Relaxation rate of a birth–death process with pairwise autocatalysis

A count n = 0, 1, 2, … rises by one at rate b(n) = 3 + 2n(n − 1) (inflow + pairwise autocatalysis) and falls by one at rate d(n) = 0.25n + 0.1n(n − 1) + 0.2n(n − 1)(n − 2) (decay + pairwise competition + three-body loss). Bound the generator's gap Δ, with no cut-off on n.

Bounds are rounded outwards (lower ones down, upper ones up), and the constant B in Hardy's inequality is rounded up. Percentages come from the printed bounds.

For any observable f, the differences f(n+1) − f(n) decay under a tridiagonal matrix whose row n is −d(n), a(n) = b(n) + d(n+1), −b(n+1). Constants drop out, so its lowest level is Δ. A positive trial vector with successive ratios v(n) gives Chen's Barta-type bound Δ ≥ inf κ(n), κ = a(n) − d(n)/v(n−1) − b(n+1)v(n).
With v = 1, κ = 0.6n² − 4.4n + 0.25, and runs 0.25, −3.55, −6.15, −7.55, −7.75, −6.75, −4.55, …. Its least value is at n = 4, and gives no bound.

From π(n+1)/π(n) = b(n)/d(n+1), the equilibrium π runs 0.000098, 0.0012, 0.0050, 0.014, 0.030, 0.052, 0.079, 0.104, 0.121, 0.126, 0.119, 0.103, 0.082, 0.060, 0.042, 0.027, 0.016, 0.0092, 0.0050, 0.0025, …, with median 9. Hardy's inequality gives Δ ≥ 1/(4B), where B is the largest product of a tail's probability and the resistance Σ1/(πb) between it and the median. From the unrounded π, the largest on each side are 0.0012723 × 319.11 for n ≤ 1 and 0.24574 × 0.14335 for n ≥ 12. So Δ ≥ 1/(4 × 0.407) ≥ 0.614.

To force κ ≥ x, take p(n) = b(n+1)v(n) from the pivots p(n) = a(n) − x − b(n)d(n)/p(n−1):
n | b | d | a | p at x = 1.99, rounded down | at 2.01, up
0 | 3 | 0 | 3.25 | 1.26 | 1.24
1 | 3 | 0.25 | 3.7 | 1.11 | 1.09
2 | 7 | 0.7 | 9.55 | 3.14 | 3.05
3 | 15 | 2.55 | 22 | 7.82 | 7.45
4 | 27 | 7 | 42.25 | 16 | 14.9
5 | 43 | 15.25 | 71.5 | 28.5 | 25.5
6 | 63 | 28.5 | 110.95 | 45.9 | 38.6
7 | 87 | 47.95 | 161.8 | 68.9 | 51.8
8 | 115 | 74.8 | 225.25 | 98.4 | 57.2
9 | 147 | 110.25 | 302.5 | 135 | 17.2
10 | 183 | 155.5 | 394.75 | 181 | −1261
11 | 223 | 211.75 | 503.2 | 240 | –
12 | 267 | 280.2 | 629.05 | 315 | –
13 | 315 | 362.05 | 773.5 | – | –
As p(12) ≥ b(13), continue with v = 1. Then κ(13 + j) − 1.99 ≥ 0.6j² + 11.2j + 42.46 ≥ 0, so Δ ≥ 1.99. The pivot −1261 shows that a finite block has a level at or below 2.01, so Δ ≤ 2.01.

The same two tests, with x optimized:
pivots kept | tail v | Δ ≥ | Δ ≤ | width over the best upper bound | seconds
3 | 1 | none | 2.27 | – | 0.05
6 | 1 | none | 2.044 | – | 0.05
9 | 1 | none | 2.011 | – | 0.05
11 | 1 | 1.963 | 2.0039 | 2.0% | 0.05
14 | 1 | 1.9977 | 2.0004 | 0.14% | 0.05
17 | 1 | 1.99917 | 1.99946 | 0.015% | 0.05
20 | 1 | 1.99928 | 1.99931 | 0.0015% | 0.05

So 1.99928 ≤ Δ ≤ 1.99931, a width of 0.0015% of the upper bound. Hardy reaches 31% of that bound. The test function n has ⟨b⟩/Var n ≈ 181.48/10.070, about 9.01 times that bound (uncertified).